Ternary alloy on the tetragonal hyperhoneycomb net: how to share the energy among clusters

The infinite tetragonal hyperhoneycomb net has sites (0,1,−1), (0,0,0), (0,0,2), (1,0,3), repeated with periods (2,0,0), (0,2,0) and (1,1,6), with metric R² = 3x² + 3y² + z². Each site holds an atom X, Y or Z. An X or Y has the energy −μ, and a pair of them has V, labelled by its symmetry class and species. Z has no energy.

class | R² | example | pairs per site
1 | 4 | (0,1,−1) to (0,0,0), Δz = ±1 | 1
1′ | 4 | (0,0,0) to (0,0,2), Δz = ±2 | 1/2

Bound the ground-state energy per site, E₀, for (V₁_XX, V₁_YY, V₁_XY, V₁′_XX, V₁′_YY, V₁′_XY, μ_X, μ_Y) = (8, −3, 2, 4, 4, −8, 3, 2), (4, 1, 2, −2, 2, 1, 2, 3) and (4, 1, −3, −3, 2, 4, 1, 3).

With θ and P the fractions of sites and of ordered pairs that hold those species, the energy per site is E = V₁_XX P₁_XX + V₁_YY P₁_YY + 2V₁_XY P₁_XY + (1/2)V₁′_XX P₁′_XX + (1/2)V₁′_YY P₁′_YY + V₁′_XY P₁′_XY − μ_X θ_X − μ_Y θ_Y. If a cluster's energy ε averages to E over its symmetry images, then E₀ ≥ min ε. Equal shares divide each coefficient by the number of such terms in the cluster. Optimized shares, from a linear program, move weight between terms that are congruent under the lattice's symmetries. Consistent marginals also allow differences of congruent products that are not in H, which average to zero too. Every bound is checked exactly on all states. The clusters need not be nested, and a site's letter also stands for its value.

sites | cluster | terms in θ_X, θ_Y, P₁_XX, P₁_YY, P₁_XY, P₁′_XX, P₁′_YY, P₁′_XY | states up to symmetry
4 | a (0,−1,−1), b (0,1,−1), c (0,0,0), d (0,0,2) | 4, 4, 2, 2, 4, 1, 1, 2 | 54
5 | a (0,1,−1), b (0,0,0), c (0,2,0), d (0,0,2), e (0,2,2) | 5, 5, 2, 2, 4, 2, 2, 4 | 135

For (8, −3, 2, 4, 4, −8, 3, 2), take species Y where z ≡ 0, 8 mod 9; species X for 2, 6; otherwise species Z (12-site cell). Its moments (θ_X, θ_Y, P₁_XX, P₁_YY, P₁_XY, P₁′_XX, P₁′_YY, P₁′_XY) are (1/3, 1/3, 0, 1/3, 0, 0, 0, 1/3), so E₀ ≤ −16/3. The table gives a lowest state of each cluster under equal shares, and its lower bounds. Gaps, in brackets, are relative to the ordering energy (a uniformly random configuration’s energy minus this one’s), −10/9 + 16/3 = 38/9. Consistent marginals gain nothing over optimized shares on these clusters.

sites | lowest state | equal | optimized
4 | YYYX | −37/4 (93%) | −16/3
5 | YYYXX | −47/5 (96%) | −16/3

So E₀ = −16/3. On 4 sites equal shares pick YYYX, which, averaged over the cluster's symmetries, gives ⟨aˣ⟩ = 0 but ⟨dˣ⟩ = 1 (aˣ is 1 if a holds X, and otherwise 0), although these are congruent.

For (4, 1, 2, −2, 2, 1, 2, 3), take species Y where z ≡ 0, 8 mod 9; species X for 3, 5; otherwise species Z (12-site cell). Its moments are (1/3, 1/3, 0, 1/3, 0, 1/3, 0, 0), so E₀ ≤ −5/3. Gaps, in brackets, are relative to the ordering energy, −5/9 + 5/3 = 10/9. Consistent marginals gain nothing over optimized shares on these clusters.

sites | lowest state | equal | optimized
4 | YYZY | −9/4 (53%) | −5/3
5 | ZXXXX | −13/5 (84%) | −5/3

So E₀ = −5/3. On 4 sites equal shares pick YYZY, which gives ⟨cʸ⟩ = 0 but ⟨dʸ⟩ = 1.

For (4, 1, −3, −3, 2, 4, 1, 3), take species Y where z ≡ 1 mod 2; otherwise species X (4-site cell). Its moments are (1/2, 1/2, 0, 0, 1/2, 1/2, 1/2, 0), so E₀ ≤ −21/4. Gaps, in brackets, are relative to the ordering energy, −19/18 + 21/4 = 151/36. Consistent marginals gain nothing over optimized shares on these clusters.

sites | lowest state | equal | optimized
4 | YYXX | −13/2 (30%) | −21/4
5 | YXXXX | −59/10 (15%) | −21/4

So E₀ = −21/4. On 4 sites equal shares pick YYXX, which gives ⟨aʸcˣ⟩ = 1 but ⟨aˣcʸ⟩ = 0.

The linear programs took 0.07 s on 4 sites and 0.06 s on 5 sites.